Delsarte–Yudin and Cohn–Woo three-point bounds for 38 particles on the sphere S³ with the exponential repulsion exp(−5r)

N = 38 classical particles lie on the unit sphere in ℝ⁴, and r is the chord between two. The energy E sums exp(−5r) over all 703 pairs, and E₀ is its minimum.

Bounds are rounded outwards (lower ones down, upper ones up). The percentages that pairs and triples leave or close come from the printed bounds.

Write exp(−5r) as f(t), with t = x·y = 1 − r²/2. The zonal polynomials of S³ are P₁ = t, P₂ = (4t² − 1)/3, P₃ = 2t³ − t, P₄ = (16t⁴ − 12t² + 1)/5, P₅ = (16t⁵ − 16t³ + 3t)/3, P₆ = (64t⁶ − 80t⁴ + 24t² − 1)/7, … By the addition theorem, each structure factor S_k = 1 + (1/19) Σ_pairs P_k(t) is a sum of squares. For h = Σ c_k P_k,
E = 722 c₀ − 19 h(1) + Σ_pairs (f − h) + 19 Σ_(k≥1) c_k S_k,
so E₀ ≥ 722 c₀ − 19 h(1) if h ≤ f and c₁, c₂, … ≥ 0.

Where should h touch f? The uniform moments are ⟨t^j⟩ = 0, 1/4, 0, 1/8, 0, 5/64, 0, … If S₁ to S_m vanished, a particle's 37 partners would have Σ t^j = 38⟨t^j⟩ − 1 = −1, 17/2, −1, 15/4, −1, 63/32, −1, … up to j = m. Rule m, the Gauss or Radau quadrature for these sums, puts w partners at each root t of a polynomial. As f's derivatives are nonnegative, its Hermite interpolant there is an h ≤ f. Each has c_k ≥ 0, and proves E₀ ≥ 19 Σ w f. The last column is the rule's own 1 + Σ w P_(m+1)(t), which no real configuration can make negative. All entries are calculated from the unrounded t and w.
m | polynomial | t (w) | f(t) | lower bound | S_(m+1)
1 | 37t + 1 | −1/37 (37) | 0.0007724 | 0.54 | −11
2 | (t + 1)(24t − 5) | −1 (7.21), 5/24 (29.79) | 4.540×10⁻⁵, 0.001852 | 1.05 | −12
3 | 22t² + 2t − 5 | −0.524 (17.79), 0.433 (19.21) | 0.0001616, 0.004881 | 1.836 | −5.5
4 | (t + 1)(30t² − 6t − 5) | −1 (2.45), −0.320 (19.66), 0.520 (14.89) | 4.540×10⁻⁵, 0.0002960, 0.007466 | 2.225 | −5.1
5 | 24t³ + 6t² − 10t − 1 | −0.738 (8.13), −0.097 (17.43), 0.585 (11.43) | 8.942×10⁻⁵, 0.0006084, 0.01049 | 2.494 | −1.8
6 | (t + 1)(144t³ + 6t² − 54t − 1) | −1 (0.89), −0.624 (9.78), −0.018 (15.85), 0.601 (10.47) | 4.540×10⁻⁵, 0.0001219, 0.0007958, 0.01150 | 2.5518 | 0.66
At m = 7, 64t⁴ + 80t³ − 18t² − 30t − 1 has a root outside (−1, 1). Rule 6 has S₈ = 6.3, S₉ = −0.52, S₁₀ = −0.82, S₁₁ = 0.33, S₁₂ = 1.8. Imposing S_k ≥ 0 up to k = 22 gives 2.5605.

For an explicit h of degree 5, round the nodes to −0.7, −0.7, −0.1, −0.1, 0.6, 0.6 (doubled where h is tangent). Calculated unrounded and shown to 6 decimals, f's divided differences are
order 0: 0.000099, 0.000099, 0.000601, 0.000601, 0.011423, 0.011423
order 1: 0.000269, 0.000837, 0.002027, 0.015459, 0.063856
order 2: 0.000948, 0.001984, 0.019188, 0.069138
order 3: 0.001727, 0.013234, 0.071357
order 4: 0.008852, 0.04471
order 5: 0.027583
h = 0.000099 + 0.000269(t + 0.7) + 0.000948(t + 0.7)² + 0.001727(t + 0.7)²(t + 0.1) + 0.008852(t + 0.7)²(t + 0.1)² + 0.027583(t + 0.7)²(t + 0.1)²(t − 0.6)
= 0.000798 + 0.001956t + 0.000623t² + 0.010925t³ + 0.036435t⁴ + 0.027583t⁵
= 0.005508 + 0.016038 P₁ + 0.020962 P₂ + 0.019254 P₃ + 0.011386 P₄ + 0.005172 P₅.
Here f − h = (t + 0.7)²(t + 0.1)²(t − 0.6)² f⁽⁶⁾(ξ)/720 ≥ 0, h(1) = 0.07832 and E₀ ≥ 2.48.

Could real particles follow rule 6? Call its shells A, B, C, D. The polynomials ℓ_a = Σ ℓ_ak P_k that are 1 on shell a and 0 on the others are −0.0059 − 0.2118 P₁ − 0.0529 P₂ − 0.8471 P₃, 0.3341 − 0.3365 P₁ + 1.1219 P₂ + 1.7926 P₃, 0.3246 − 0.4008 P₁ − 2.082 P₂ − 1.3566 P₃, 0.3472 + 0.9492 P₁ + 1.0131 P₂ + 0.4111 P₃. Sums of their products would be uniform averages, so a pair in shell c, at t, would carry 38 Σ ℓ_ak ℓ_bk P_k(t)/n_k − ℓ_a(1)δ_bc − ℓ_b(1)δ_ac triangles with the other sides a and b, where n_k = 1, 4, 9, 16 counts harmonics. The table uses the unrounded t and ℓ, and takes each triangle on one of its sides.
ab on c | Gram determinant | count
AA on A | −4 | 0.118
AB on A | −2.639 | −0.308
AC on A | −1.037 | 0.372
AD on A | −0.159 | −0.288
BB on A | −1.56 | 0.849
BC on A | −0.413 | −1.248
BD on A | −0.001 | 10.491
CC on A | −0.001 | 16.409
CD on A | −0.34 | 0.316
DD on A | −1.446 | −0.046
BB on B | −0.657 | −0.214
BC on B | 0.205 | 4.202
BD on B | 0.328 | 4.718
CC on B | 0.609 | 7.066
CD on B | 0.262 | 4.696
DD on B | −0.564 | 0.1
CC on C | 0.999 | 4.994
CD on C | 0.638 | 4.569
DD on C | 0.263 | 2.987
DD on D | 0.35 | 4.863
The count is negative for AB on A, AD on A, BC on A, DD on A and BB on B. The count is positive, although a negative determinant forbids the triangle, for AA on A, AC on A, BB on A, BD on A, CC on A, CD on A and DD on B.

For three distinct particles x, y, z let u = x·y, v = x·z, p = y·z − uv and q = (1 − u²)(1 − v²). The zonal polynomials of the azimuths about x become Q₀ = 1, Q₁ = p, Q₂ = (3p² − q)/2, Q₃ = (5p³ − 3pq)/2, Q₄ = (35p⁴ − 30p²q + 3q²)/8, Q₅ = (63p⁵ − 70p³q + 15pq²)/8, … Averaged over triples, M_k[i, j] = 36⟨u^i v^j Q_k⟩ + ⟨u^(i+j) (1 − u²)^k⟩ is positive semidefinite, by the same addition theorem, and the Gram determinant requires q ≥ p². A semidefinite program adds this up to total degree D, and interval arithmetic verifies its bound.
D | moments | nearest shells t (w) with w > 0.06, uncertified | lower bound | seconds
12 | 101 | …, −0.96 (0.4), −0.65 (8.5), −0.23 (5.2), 0.04 (12.1), 0.61 (10.2) | no gain | 1.3
14 | 146 | …, −0.27 (3.4), −0.03 (8.6), 0.09 (5.4), 0.6 (6.9), 0.62 (3.2) | 2.5645 | 5.1
16 | 203 | …, −0.49 (2.4), −0.18 (6.5), 0.07 (10.2), 0.43 (0.4), 0.61 (9.8) | 2.5714 | 38

The best of 1000 numerical descents has, numerically, 5 kinds of site (12 + 8 + 6 + 6 + 6), with t from −1 to 0.687. Its verified energy gives 2.5714 ≤ E₀ ≤ 2.5995. Pairs alone leave 1.5% of the upper bound. Triples close 0% of that at D = 12, 10.3% at D = 14 and 27.9% at D = 16, leaving 1.1%.

At D = 16 the gain over pairs (uncertified) falls to 93% without M₀, 40% without M₁, 64% without M₂, 49% without M₃, 86% without M₄ and 93% without M₅. It stays above 95% without q ≥ p². These tests don't cover the other constraints. S₁ to S₁₀ are 0, 0.0014, 0, 0.0012, 0, 0.056, 1.3, 4.4, 0.57, 0 in the relaxed optimum (where 0 means under 10⁻⁴) and 1.2×10⁻⁷, 0.0015, 0.00078, 0.013, 0.0046, 0.10, 1.8, 3.5, 0.47, 0.51 in the trial. On the trial, the certificate's slack comes from penalized triangles (55%), M₄ (11%), the S_k (10%), M₃ (7%), M₂ (6%) and smaller terms (11%). No pair's slack can exceed the gap, so interval bounds on it show that a ground state has every r ≥ 0.32.